Lehmann's bounds on two ¹Σg⁺ levels of Li₂⁴⁺ at R = 0.3 bohr

Two electrons move in the continuum around fixed nuclei: Li(1) and Li(2) are a distance R apart, where R = 0.3. In atomic units Ĥ = h₁ + h₂ + 1/r₁₂, with h = −∇²/2 − 3/r_Li(1) − 3/r_Li(2). Energies omit the nuclear repulsion, 9/0.3 = 30. The point group is D∞h, of whose rotations about the z axis only multiples of 45° are used to sort the states. In the sector ¹Σg⁺ (totally symmetric), the levels are E₀ ≤ E₁ ≤ …, with each multiplet counted once. Enclose the lowest few together.

Energy bounds are rounded outwards (lower ones and ρ down, upper ones up), and certified gaps are rounded up. The height above E₀ and its percentage come from the printed bounds.

The states of h below −0.94 are counted by the eigenvalues above 1 of its Birman–Schwinger kernel. Expanding that in 1300 Sturmians, with a bound on the rest, shows that eigenvalue number 31 is at most 0.896, so there are only 30: 6×σg + 4×σu + 4×πu + 2×πg + 2×δg + δu + φu. Gaussian orbitals |i⟩ approximate those, and 2×σu + 2×πu + 3×σg + δg + πg more, marked °, allow for correlation. Bounds on their residuals prove h ≥ Σ eᵢ|i⟩⟨i| − 0.94(1 − P), where P projects on all 43. These are the main ones used below, with their radius about the centre of charge and their e:

orbital | √⟨r²⟩ | e
1σg | 0.377 | −13.513
2σg | 1.25 | −3.877
3σg | 1.8 | −2.022
4σg | 2.6 | −1.809
5σg | 3.7 | −1.135
6σg | 4.6 | −1.043
7σg° | 2.5 | −0.165

Without repulsion a configuration has its bare energy, the sum of its e. A state with an electron outside P is only known to lie above −13.513 − 0.94 = −14.453, a ceiling on every bound from these orbitals. Bazley's projection restores part of the repulsion: by Cauchy–Schwarz, 1/r₁₂ is at least the operator that is (Q r₁₂ Q)⁻¹ on a set Q of configurations and 0 elsewhere, so that replacement lowers every level.

Alone in Q, a configuration is lifted by 1/⟨r₁₂⟩, which is less than its true ⟨1/r₁₂⟩, while the others stay at their bare energies. The lowest few are:

sector | configuration | bare | ⟨r₁₂⟩ | bare + 1/⟨r₁₂⟩ | ⟨1/r₁₂⟩
¹Σg⁺ | (1σg)² | −13.513 − 13.513 = −27.026 | 0.4814 | −24.95 | 2.77
¹Σg⁺ | 1σg 2σg | −13.513 − 3.877 = −17.390 | 1.203 | −16.56 | 1.16
¹Σg⁺ | 1σg 3σg | −13.513 − 2.022 = −15.535 | 1.757 | −14.97 | 0.681
¹Σg⁺ | 1σg 4σg | −13.513 − 1.809 = −15.322 | 2.512 | −14.92 | 0.559
¹Σg⁺ | 1σg 5σg | −13.513 − 1.135 = −14.648 | 3.485 | −14.36 | 0.381
¹Σg⁺ | 1σg 6σg | −13.513 − 1.043 = −14.556 | 4.330 | −14.33 | 0.328
¹Σg⁺ | 1σg 7σg° | −13.513 − 0.165 = −13.678 | 1.967 | −13.17 | 0.924

That projection supplies a ρ ≤ Eₙ. Take the lowest n Ritz functions ψ of K correlated Gaussians, with upper bounds λ and residuals r = (Ĥ − λ)ψ. If their matrix of (Ĥ − x)(Ĥ − ρ) has k negative eigenvalues, then at least k levels lie between x and ρ, so Eₙ₋ₖ > x. That is Lehmann's bound. Even with half its kinetic energy, h is certified to stay above −22. So with T the electrons' kinetic energy and any s > 0, Ĥ + c ≥ (T + s)/2 for c = 44 + s/2. Dividing the product by Ĥ + c gives a weighted bound, in which (ρ + c)μ takes the place of ‖r‖² when x is near λ, for a certified μ ≥ 2⟨r|(T + s)⁻¹|r⟩. For comparison, "one by one" estimates the gap from applying that to single functions from the top down, each taking as its ρ the better of the result for the level above and Bazley's bound on it.

¹Σg⁺ has 9·10/2 (σg⊗σg) + 6·7/2 (σu⊗σu) + 6·7/2 (πu⊗πu) + 3·4/2 (πg⊗πg) + 3·4/2 (δg⊗δg) + 1·2/2 (δu⊗δu) + 1·2/2 (φu⊗φu) = 101 configurations. With Q made from the lowest orbitals:

orbitals | size of Q | E₀ ≥ | E₁ ≥ | E₂ ≥
1 | 1 | −24.949 | −17.390 | −15.535
2 | 2 | −24.935 | −17.390 | −15.535
4 | 3 | −24.924 | −17.390 | −15.535
5 | 5 | −24.870 | −16.511 | −15.535
7 | 10 | −24.865 | −16.511 | −15.322
13 | 14 | −24.861 | −16.510 | −15.322
18 | 28 | −24.845 | −16.478 | −14.948
30 | 49 | −24.838 | −16.468 | −14.947
36 | 69 | −24.769 | −16.420 | −14.946
43 | 101 | −24.518 | −16.345 | −14.926

Take n = 2, ρ = −14.926, s = 10 and c = 49. In brackets is each Ritz value's gap to its weighted lower bound, with both rounded outwards:

K | λ₀ | λ₁ | seconds
8 | −24.346 (0.254) | −16.266 (2.534) | 0.4
16 | −24.370 (0.056) | −16.310 (0.247) | 1.0
32 | −24.3758 (0.0061) | −16.314 (0.041) | 2.7
64 | −24.37639 (0.00048) | −16.3153 (0.0029) | 6.7
128 | −24.376439 (0.000033) | −16.31543 (0.00028) | 18
256 | −24.3764416 (0.0000047) | −16.315439 (0.000040) | 69

At K = 256, the certified gaps compare with the estimates from the matrix's diagonal alone:

level | ‖r‖²/(ρ − λ) | unweighted gap | μ(ρ + c)/(ρ − λ) | weighted gap | one by one
E₀ | 0.856/9.4504416 ≈ 0.091 | 0.091 | 1.26×10⁻⁶·34.074/9.4504416 ≈ 4.5×10⁻⁶ | 0.0000047 | 5.1×10⁻⁶
E₁ | 0.944/1.389439 ≈ 0.68 | 0.68 | 1.59×10⁻⁶·34.074/1.389439 ≈ 3.9×10⁻⁵ | 0.000040 | 3.9×10⁻⁵

level | leading configurations (uncertified) | best enclosure | height above E₀
E₀ | (1σg)² 99% | [−24.3764463, −24.3764416] | —
E₁ | 1σg 2σg 95% | [−16.315479, −16.315439] | [8.0609626, 8.0610073] (±0.00028%)